Sums of squares for the three-spin Ising chain in a transverse field

Each site n ∈ ℤ has a spin ½, with Pauli matrices Xₙ, Yₙ, Zₙ, and

H = Σₙ [−XₙXₙ₊₁Xₙ₊₂ − 1.5 Zₙ].

Bound the ground-state energy per site, e, by writing H as a constant plus squares.

Bounds are rounded outwards (lower ones down, upper ones up), but values after ≈ are rounded to the nearest. Gaps come from the printed numbers.

Term by term, e ≥ −2.5. Anticommuting terms do better: (−X₁X₂X₃ − 1.5Z₁)² = 3.25, so e ≥ −√3.25 ≥ −1.803.

A square A†A has a nonnegative mean, and a Pauli string's lies in [−1, 1]. Write ≃ for equality once summed over translates.
A = 10 − 3Z₂ − 6Z₃ − 6X₁X₂X₃ − 3X₁Y₂Y₃ + 3X₂Y₃Y₄ has A†A = 199 − 60Z₂ − 120Z₃ − 120X₁X₂X₃ − 60X₁Y₂Y₃ + 60X₂Y₃Y₄ ≃ 199 − 180Z₁ − 120X₁X₂X₃.
The summand of H is then ≃ (1/120) A†A − 199/120, so e ≥ −199/120 ≈ −1.6583.

Matrix-product states of bond dimension χ give e ≤ −1.555 (χ = 2), −1.6174 (χ = 4) and −1.6175 (χ = 8 to 32). The best product state found has −1.5000, which puts the correlation energy at about 0.1175. Gaps to −1.6175 below are fractions of that.

A semidefinite program finds the best squares built from all strings, of limited length, in a window of sites, with leftover terms of H bounded by their size:

most factors | most sites spanned | window | strings | e ≥ | gap | time
1 | 1 | 4 | 13 | −2.5 | 751% | 0.01 s
1 | 1 | 12 | 37 | −2.5 | 751% | 0.01 s
2 | 2 | 4 | 40 | −1.661 | 37% | 0.02 s
2 | 2 | 10 | 112 | −1.630 | 11% | 0.05 s
2 | 3 | 6 | 100 | −1.636 | 16% | 0.04 s
3 | 3 | 4 | 112 | −1.651 | 29% | 0.03 s
3 | 3 | 6 | 208 | −1.636 | 16% | 0.1 s
2 | 3 | 10 | 184 | −1.6233 | 4.9% | 0.1 s
3 | 3 | 8 | 304 | −1.6213 | 3.2% | 0.6 s
3 | 3 | 12 | 496 | −1.6190 | 1.3% | 4 s
3 | 4 | 6 | 397 | −1.636 | 16% | 0.5 s
4 | 4 | 6 | 640 | −1.636 | 16% | 2 s

So −1.6190 ≤ e ≤ −1.6175. The lower bound comes from the row (3, 3, 12), by a separate certificate that is not printed. The row (2, 3, 10) falls from −1.6233 to −1.6273 when the squares may not use Xₙ anywhere, −1.6265 without Yₙ, −1.6260 without XₙXₙ₊₁, −1.6244 without XₙYₙ₊₁, −1.6244 without YₙXₙ₊₁, −1.6244 without YₙYₙ₊₁, −1.6237 without XₙZₙ₊₁ and −1.6237 without ZₙXₙ₊₁. Other strings, which it uses no more than these, were not tested.

uncertified mean | best row's optimum | trial state
XₙXₙ₊₁Xₙ₊₂ | 0.261 | 0.250
Zₙ | 0.905 | 0.911